3-state Potts model on the checkerboard lattice, with J₁, J₂, J₃, J₄ and J₅′

The infinite checkerboard lattice consists of the integer points (x, y) with x + y odd, with metric R² = x² + y². Only symmetries that also keep the grid of points with x and y both even count. Each site has one of 3 colours s, and H = Σ J δ(sᵢ, sⱼ), counting each pair once, with couplings labelled by symmetry class.

class | R² | example | pairs per site
1 | 2 | (1,0) to (0,1) | 2
2 | 4 | (−1,0) to (1,0) | 1
3 | 8 | (−1,0) to (1,2) | 2
4 | 10 | (3,0) to (0,1) | 4
5′ | 16 | (0,1) to (4,1) | 1

Bound the ground-state energy per site, E₀, for (J₁, J₂, J₃, J₄, J₅′) = (8, 6, −1, −4, 1), (−8, 6, 1, 4, 1), (5, 2, −2, −4, −1), (3, 3, 2, 1, 3), (−4, 1, 1, 1, 1) and (4, 1, 1, 1, 4).

With spatial averages P = ⟨δ(sᵢ, sⱼ)⟩, the energy per site is E = 2J₁P₁ + J₂P₂ + 2J₃P₃ + 4J₄P₄ + J₅′P₅′. An inequality that holds in every state of a small cluster can be averaged over all the cluster's symmetry images. That makes it a linear constraint on these moments in any configuration, periodic or not. Below, a, b, c, … are the values on a cluster's sites, in order, and brackets give the classes of their pairs. Each step adds a constraint that the last optimum violates, and minimizes E again. The steps were picked from a wider search, with the final certificate known.

For (8, 6, −1, −4, 1), E = 16P₁ + 6P₂ − 2P₃ − 16P₄ + P₅′. Term by term, E ≥ −18 at the moments (P₁, P₂, P₃, P₄, P₅′) = (0, 0, 1, 1, 0).
On the triangle a (0,−1), b (3,0), c (0,1) [ac in class 2; ab, bc in 4], weights 1, −1, 1 give ⟨Σ N²⟩ = 3 + 2P₂ − 4P₄ ≥ 1, or L₁ = 1 + P₂ − 2P₄ ≥ 0. Here N is the total weight of the sites of one colour, and 3 integers with a given sum have the least Σ N² when as equal as possible. It was −1 at the last optimum; now linear programming gives E ≥ −12 at (0, 1, 1, 1, 0).
On the right triangle a (−2,−1), b (1,0), c (0,1) [bc in 1; ac in 3; ab in 4], weights −1, 1, 1 give ⟨Σ N²⟩ = 3 + 2P₁ − 2P₃ − 2P₄ ≥ 1, or L₂ = 1 + P₁ − P₃ − P₄ ≥ 0. It was −1; now E ≥ −10 at (0, 1, 0, 1, 0).
On (1,0), (3,0), (0,1) [ac in 1; ab in 2; bc in 4], weights 1, −1, 1 give ⟨Σ N²⟩ = 3 + 2P₁ − 2P₂ − 2P₄ ≥ 1, or L₃ = 1 + P₁ − P₂ − P₄ ≥ 0. It was −1; now E ≥ −28/3 at (0, 1/3, 1/3, 2/3, 0).
On the square a (0,−1), b (−1,0), c (1,0), d (0,1) [ab, ac, bd, cd in 1; ad, bc in 2], unit weights give ⟨Σ N²⟩ = 4 + 8P₁ + 4P₂ ≥ 4+1+1, or L₄ = −1 + 4P₁ + 2P₂ ≥ 0. It was −1/3; now E ≥ −17/2 at (1/16, 3/8, 3/8, 11/16, 0).
On a (0,−1), b (1,0), c (3,0), d (0,1) [ab, bd in 1; ad, bc in 2; ac, cd in 4], weights 1, 1, −1, 1 give ⟨Σ N²⟩ = 4 + 4P₁ − 4P₄ ≥ 1+1, or L₅ = 1 + 2P₁ − 2P₄ ≥ 0. It was −1/4; now E ≥ −15/2 at (1/8, 1/4, 1/2, 5/8, 0).
The certificate is E + 15/2 = 3L₁ + 2L₂ + (3/2)L₄ + 4L₅ + P₅′, in which no term is negative. From above, a search of periodic cells suggests colour 1 where 3x + y ≡ 1 mod 8; colour 2 for 7; otherwise colour 3 (8-site cell). Per cell 2 of 16, 2 of 8, 8 of 16, 20 of 32 and 0 of 8 pairs are alike, which matches the optimum, so E₀ = −15/2.
Relative to the ordering energy (a uniformly random configuration’s energy minus this one’s), 5/3 + 15/2 = 55/6, the gap went 115%, 49%, 27%, 20%, 11%, 0, and dropping one constraint reopens it to 16% (L₁), 11% (L₂), 16% (L₄) or 11% (L₅). For general couplings the multipliers are (J₂ − J₁ − 2J₄)/2 on L₁, −2J₃ on L₂, (J₁ + J₂ + 2J₄)/4 on L₄, (J₁ − J₂ + 2J₃ − 2J₄)/2 on L₅ and J₅′ on P₅′. Varying J₅′ alone, the proof holds for J₅′ ≥ 0.

For (−8, 6, 1, 4, 1), E = −16P₁ + 6P₂ + 2P₃ + 16P₄ + P₅′. With L₁ to L₅, E ≥ −16 at (1, 0, 0, 0, 0).
On (−1,0), (1,0), (0,1) [ac, bc in 1; ab in 2], weights 1, 1, −1 give ⟨Σ N²⟩ = 3 − 4P₁ + 2P₂ ≥ 1, or L₆ = 1 − 2P₁ + P₂ ≥ 0. It was −1; now E ≥ −10 at (1, 1, 0, 0, 0).
On (0,−1), (1,0), (2,1) [ab, bc in 1; ac in 3], weights 1, −1, 1 give ⟨Σ N²⟩ = 3 − 4P₁ + 2P₃ ≥ 1, or L₇ = 1 − 2P₁ + P₃ ≥ 0. It was −1; now E ≥ −8 at (1, 1, 1, 0, 0).
On the sites of L₅, weights 1, −1, 1, 1 give ⟨Σ N²⟩ = 4 − 4P₁ + 4P₄ ≥ 1+1, or L₈ = 1 − 2P₁ + 2P₄ ≥ 0. It was −1, but (1/2, 0, 0, 0, 0) still reaches −8.
On a (−1,0), b (1,0), c (2,1), d (0,3) [bc in 1; ab in 2; cd in 3; ac, ad, bd in 4], unit weights give ⟨Σ N²⟩ = 4 + 2P₁ + 2P₂ + 2P₃ + 6P₄ ≥ 4+1+1, or L₉ = −1 + P₁ + P₂ + P₃ + 3P₄ ≥ 0. It was −1/2; now E ≥ −7 at (9/16, 1/8, 1/8, 1/16, 0).
The certificate is E + 7 = 4L₆ + 5L₈ + 2L₉ + P₅′. Take colour 1 where x − y ≡ 0 mod 3; colour 2 for 2; otherwise colour 3 (6-site cell). Per cell 6 of 12, 0 of 6, 6 of 12, 0 of 24 and 0 of 6 pairs are alike, and the moments are (1/2, 0, 1/2, 0, 0), so E₀ = −7.
Relative to the ordering energy, 3 + 7 = 10, the gap went 90%, 30%, 10%, 10%, 0, and dropping one constraint reopens it to 6.7% (L₆), 10% (L₈) or 10% (L₉). The simpler choice of colour 1 at (0,1); colour 2 at (1,0); otherwise colour 3, with periods (2,2), (2,−2) (4-site √2×√2 cell) has moments (1/4, 0, 1, 1/4, 1), so the certificate's nonzero terms are L₆ = 1/2, L₈ = 1, L₉ = 1 and P₅′ = 1, and it lies 4·(1/2) + 5·1 + 2·1 + 1 = 10 above the lower bound.

For (5, 2, −2, −4, −1), E = 10P₁ + 2P₂ − 4P₃ − 16P₄ − P₅′. With L₁ to L₉, E ≥ −23/2 at (1/4, 1/2, 1/2, 3/4, 1).
On (1,0), (0,1), (4,1) [ab in 1; ac in 4; bc in 5′], weights 1, 1, −1 give ⟨Σ N²⟩ = 3 + 2P₁ − 2P₄ − 2P₅′ ≥ 1, or L₁₀ = 1 + P₁ − P₄ − P₅′ ≥ 0. It was −1/2; now E ≥ −11 at (1/4, 1/2, 1/2, 3/4, 1/2).
On a (0,−1), b (−1,0), c (−2,1), d (2,1), e (1,2) [ab, bc, de in 1; ac, ad, be in 3; ae, bd, ce in 4; cd in 5′], weights 1, 1, 1, −1, −1 give ⟨Σ N²⟩ = 5 + 6P₁ − 2P₃ − 6P₄ − 2P₅′ ≥ 1, or L₁₁ = 2 + 3P₁ − P₃ − 3P₄ − P₅′ ≥ 0. It was −1/2; now E ≥ −21/2 at (1/4, 1/2, 1/2, 3/4, 0).
The certificate is E + 21/2 = 3L₁ + (3/2)L₂ + L₃ + (5/2)L₁₁ + (3/2)P₅′. Take colour 1 where 3x + y ≡ 1, 3 mod 8; otherwise colour 2 (8-site cell). Per cell 4 of 16, 4 of 8, 8 of 16, 24 of 32 and 0 of 8 pairs are alike, which matches the optimum, so E₀ = −21/2.
Relative to the ordering energy, −3 + 21/2 = 15/2, the gap went 13%, 6.7%, 0, and dropping one constraint reopens it to 33% (L₁), 6.7% (L₂), 6.7% (L₃) or 6.7% (L₁₁). As P₄ = 3/4 − (1/2)L₁ − (1/4)L₂ − (1/2)L₃ + (1/4)L₁₁ + (1/4)P₅′, any configuration within ε of E₀ has 3/4 − (1/2)ε ≤ P₄ ≤ 3/4 + (1/6)ε.

For (3, 3, 2, 1, 3), E = 6P₁ + 3P₂ + 4P₃ + 4P₄ + 3P₅′. With L₁ to L₁₁, E ≥ 13/6 at (0, 1/2, 0, 1/6, 0).
On a (1,0), b (−2,1), c (2,1), d (0,3) [ac in 1; bd, cd in 3; ab, ad in 4; bc in 5′], unit weights give ⟨Σ N²⟩ = 4 + 2P₁ + 4P₃ + 4P₄ + 2P₅′ ≥ 4+1+1, or L₁₂ = −1 + P₁ + 2P₃ + 2P₄ + P₅′ ≥ 0. It was −2/3; now E ≥ 3 at (1/4, 0, 0, 3/8, 0).
On a (0,−1), b (−1,0), c (1,0), d (−2,1), e (2,1) [ab, ac, bd, ce in 1; bc in 2; ad, ae in 3; be, cd in 4; de in 5′], unit weights give ⟨Σ N²⟩ = 5 + 8P₁ + 2P₂ + 4P₃ + 4P₄ + 2P₅′ ≥ 4+4+1, or L₁₃ = −2 + 4P₁ + P₂ + 2P₃ + 2P₄ + P₅′ ≥ 0. It was −1/4; now E ≥ 10/3 at (1/3, 0, 0, 1/3, 0).
The certificate is E − 10/3 = (2/3)L₁₂ + (4/3)L₁₃ + (5/3)P₂ + P₅′. Take colour 1 at (0,−3), (1,−2), (4,−1), (−3,0), (1,0), (5,0), (−2,1), (0,1), (4,3), (−1,4), (3,4), (0,5); colour 2 at (1,−4), (0,−1), (2,−1), (−1,0), (3,0), (−4,1), (−1,2), (3,2), (0,3), (2,3), (1,6), (0,7); otherwise colour 3, with periods (6,6), (6,−6) (36-site 3√2×3√2 cell). Per cell 24 of 72, 0 of 36, 0 of 72, 48 of 144 and 0 of 36 pairs are alike, which matches the optimum, so E₀ = 10/3.
Relative to the ordering energy, 20/3 − 10/3 = 10/3, the gap went 35%, 10%, 0, and dropping one constraint reopens it to 4.0% (L₁₂) or 10% (L₁₃). For general couplings the multipliers are (8J₄ − 2J₁)/3 on L₁₂, (2J₁ − 2J₄)/3 on L₁₃, (3J₂ + 2J₄ − 2J₁)/3 on P₂, 2J₃ − 4J₄ on P₃ and J₅′ − 2J₄ on P₅′. Varying J₃ alone, the proof holds for J₃ ≥ 2.

For (−4, 1, 1, 1, 1), E = −8P₁ + P₂ + 2P₃ + 4P₄ + P₅′. With L₁ to L₁₃, E ≥ −27/7 at (4/7, 1/7, 1/7, 1/14, 0).
On a (−1,0), b (1,0), c (−2,1), d (2,1), e (0,3) [ac, bd in 1; ab in 2; ce, de in 3; ad, ae, bc, be in 4; cd in 5′], unit weights give ⟨Σ N²⟩ = 5 + 4P₁ + 2P₂ + 4P₃ + 8P₄ + 2P₅′ ≥ 4+4+1, or L₁₄ = −2 + 2P₁ + P₂ + 2P₃ + 4P₄ + P₅′ ≥ 0. It was −1/7; now E ≥ −23/6 at (7/12, 1/6, 1/6, 1/12, 0).
On the square a (1,−2), b (−1,0), c (3,0), d (1,2) [ab, ac, bd, cd in 3; bc in a further class 5, with R² = 16; ad in 5′], unit weights give ⟨Σ N²⟩ = 4 + 8P₃ + 2P₅′ + 2P₅ ≥ 4+1+1, or −1 + 4P₃ + P₅′ + P₅ ≥ 0. On a (0,−1), b (−1,0), c (1,0), d (3,0), e (0,1) [ab, ac, be, ce in 1; ae, bc, cd in 2; ad, de in 4; bd in 5], weights 1, −1, −1, 1, 1 give ⟨Σ N²⟩ = 5 − 8P₁ + 2P₂ + 4P₄ − 2P₅ ≥ 1, or 2 − 4P₁ + P₂ + 2P₄ − P₅ ≥ 0. Adding these two cancels P₅ and leaves L₁₅ = 1 − 4P₁ + P₂ + 4P₃ + 2P₄ + P₅′ ≥ 0. It was −1/3; now E ≥ −15/4 at (5/8, 1/4, 1/4, 1/8, 0).
The certificate is E + 15/4 = (3/4)L₆ + L₇ + (7/4)L₈ + (1/4)L₁₅ + (3/4)P₅′. Take colour 1 at (1,0), (0,1), (2,1), (1,2); colour 2 at (0,−1), (−1,0), (3,2), (2,3); otherwise colour 3, with periods (4,4), (4,−4) (16-site 2√2×2√2 cell). Per cell 20 of 32, 4 of 16, 8 of 32, 8 of 64 and 0 of 16 pairs are alike, which matches the optimum, so E₀ = −15/4.
Relative to the ordering energy, 15/4, the gap went 2.9%, 2.2%, 0, and dropping one constraint reopens it to 6.7% (L₆), 20% (L₇), 33% (L₈) or 2.2% (L₁₅). As P₂ = 1/4 + (3/4)L₆ − L₇ − (1/4)L₈ + (1/4)L₁₅ − (1/4)P₅′, any configuration within ε of E₀ has 1/4 − ε ≤ P₂ ≤ 1/4 + ε.

For (4, 1, 1, 1, 4), E = 8P₁ + P₂ + 2P₃ + 4P₄ + 4P₅′. With L₁ to L₁₅, E ≥ 2 at (0, 1/2, 3/4, 0, 0).
On the parallelogram a (1,0), b (0,1), c (4,1), d (3,2) [ab, cd in 1; ad in 3; ac, bd in 4; bc in 5′], unit weights give ⟨Σ N²⟩ = 4 + 4P₁ + 2P₃ + 4P₄ + 2P₅′ ≥ 4+1+1, or L₁₆ = −1 + 2P₁ + P₃ + 2P₄ + P₅′ ≥ 0. It was −1/4; now E ≥ 5/2 at (0, 1/2, 1/2, 1/4, 0).
The certificate is E − 5/2 = (1/2)L₄ + 2L₁₆ + 2P₁ + 2P₅′. Take colour 1 where 5x + y ≡ 1, 3 mod 12; colour 2 for 5, 7; otherwise colour 3 (12-site cell). Per cell 0 of 24, 6 of 12, 12 of 24, 12 of 48 and 0 of 12 pairs are alike, which matches the optimum, so E₀ = 5/2.
Relative to the ordering energy, 19/3 − 5/2 = 23/6, the gap went 13%, 0, and dropping one constraint reopens it to 13% (L₄) or 13% (L₁₆). The simpler choice of colour 1 where 2x − y ≡ 1, 3, 7 mod 10; colour 2 for 0, 2, 4; otherwise colour 3 (10-site √5×√5 cell) has moments (1/5, 1/5, 2/5, 1/10, 1/5), so the certificate's nonzero terms are L₄ = 1/5, L₁₆ = 1/5, P₁ = 1/5 and P₅′ = 1/5, and it lies (1/2)·(1/5) + 2·(1/5) + 2·(1/5) + 2·(1/5) = 13/10 above the lower bound.

The searches whose results were kept took 0.3 s.